Rotational levels of ²³Na¹⁰⁷Ag up to J = 80

For the ¹Σ⁺ state of ²³Na¹⁰⁷Ag, let ρ = r/(2.667 Å) > 0 be the scaled bond length and z = 1 − 1/ρ. At rotational quantum number J, in cm⁻¹,

H_J = 0.1253(−d²/dρ² + J(J + 1)/ρ²) + V, V = 79400z² − 49000z³ − 4000z⁴ − 84000z⁵ + 1000000z⁶.

The constant B = 0.1253 belongs to the reduced mass 18.921 u. V was fitted to CCSD(T)/def2-TZVPP energies from 2.33 to 3.18 Å (rms error 0.5 cm⁻¹ about its unrounded minimum) and made to keep a single well outside that range; the rounded numbers define H_J.

Bound the lowest eigenvalue E(J) for J ≤ 80, and the rotational constant B₀ = 0.1253⟨1/ρ²⟩ of the J = 0 state. All claims are about this model, not about experiment.

Bounds, including the coefficients of linear ones, the range of B₀'s percentage change and any figure marked "at least", are rounded outwards (lower ones down, upper ones up). Gaps and percentages come from the printed numbers.

By Sturm's theorem V ≥ 69560(z − 0.00015)² − 0.02 for all z < 1. The right side is Kratzer's potential, 69560/ρ² − 139099.1/ρ + 69539.11. Its 1/ρ² term joins the centrifugal one, leaving a Coulomb problem at any J. With g = 69560/0.1253 = 555147.646 and n = ½ + √(g + (J + ½)²),

E(J) ≥ 69560·0.99985²·(1 − g/n²) − 0.02.

At J = 0, n = 745.582476 and E ≥ 93.2; at J = 80, n = 749.918372 and E ≥ 893.9. The curve 69000z², also under V and with its own g = 550678.372, gives a lower bound β on the next level when n is raised by 1.

Trial functions ρ^p exp(−bρ) have rational moments. For J = 0 take p = 796.5 and b = 795, so that (1593 − k)⟨zᵏ⁺¹⟩ = (3 − 2k)⟨zᵏ⟩ + k⟨zᵏ⁻¹⟩ and ⟨z⟩ = 0.00188, ⟨z²⟩ = 0.000629324, ⟨z³⟩ = 1.97×10⁻⁶, ⟨z⁴⟩ = 1.18×10⁻⁶, ⟨z⁵⟩ = 1.24×10⁻⁹ and ⟨z⁶⟩ = 3.72×10⁻⁹. The kinetic energy is 0.1253·795²/1592 = 49.7442 and ⟨V⟩ = 49.9683 − 0.0966 − 0.0047 − 0.0001 + 0.0037. The sum ε, rounded up below, is an upper bound, and with the variance σ² Temple's lower bound is ε − σ²/(β − ε).

J | Kratzer's bound | p | b | ε | σ² | β | Temple's bound
0 | 93.2 | 796.5 | 795 | 99.615 | 3.71 | 278.1 | 99.593
20 | 145.7 | 796 | 794 | 152.046 | 3.68 | 330.4 | 152.024
40 | 297.6 | 795.5 | 792 | 303.950 | 3.64 | 481.7 | 303.929
60 | 547.7 | 794 | 788 | 554.178 | 3.64 | 730.9 | 554.156
80 | 893.9 | 792.55 | 783 | 900.832 | 3.50 | 1075.8 | 900.811

At J = 80 the gap between the bounds, relative to the rotational energy 801.2, is 0.87% with Kratzer's curve (200 ms) and 0.0026% with Temple's (60 ms, given β). Mixing in the powers ρ^(p−2) to ρ^(p+2) gives [900.825811, 900.825815], or 5.0×10⁻⁷% (4 ms, given β, p and b), and with ρ^(p−4) to ρ^(p+4) the gap is 1.2×10⁻⁷% (6 ms). Those nine functions give 99.608498 ≤ E(0) ≤ 99.608499, 152.039197 ≤ E(20) ≤ 152.039198, 303.943745 ≤ E(40) ≤ 303.943746, 554.171346 ≤ E(60) ≤ 554.171347 and 900.825813 ≤ E(80) ≤ 900.825814.

H_J is linear in λ = J(J + 1), so E is a minimum of linear functions and concave in λ. It lies above the chord from λ = 0 to 6480, and below the line given by the J = 0 trial function, whose ⟨1/ρ²⟩ is 1590²/(1593·1592). For all 81 values of J at once,

99.608 + 0.123644λ ≤ E(J) ≤ 99.615 + 0.124907λ.

At J = 40 (λ = 1640) this reads 302.38416 ≤ E ≤ 304.46248. The chord loses 1.6 there, against 6.3 for Kratzer's curve.

B₀ is the slope at λ = 0, so it lies between the slopes of the chords on either side. The operator is just as well defined for the unphysical λ = ±¼. Thirteen functions give E ≥ 99.577269031 at λ = −¼, E ≤ 99.608498498 at 0 and E ≥ 99.639727939 at ¼, so 0.12491776 ≤ B₀ ≤ 0.12491787. Zero-point motion thus changes the rotational constant of ²³Na¹⁰⁷Ag by −0.3051% to −0.3049%. Dunham's first-order estimate, with ω = 2√(0.1253·79400) and a₁ = −49000/79400 − 2, is B + 3B²(1 + a₁)/ω = 0.124918186, too high by at least 3.1×10⁻⁷.

Concavity also makes the rigid rotor E(0) + B₀λ an upper bound. Its certified excess, beside the usual centrifugal estimate (0.1253²/79400)λ², is:

J | excess | estimate
20 | [0.034759, 0.034808] | 0.0348803
40 | [0.52987, 0.53007] | 0.53183
60 | [2.63615, 2.63656] | 2.6488
80 | [8.24976, 8.25049] | 8.3029

At J = 80 the estimate is too high by at least 0.052.

Gaps and ratios use the printed bounds unless stated. Intermediate decimals and uncertified values are each rounded from full precision.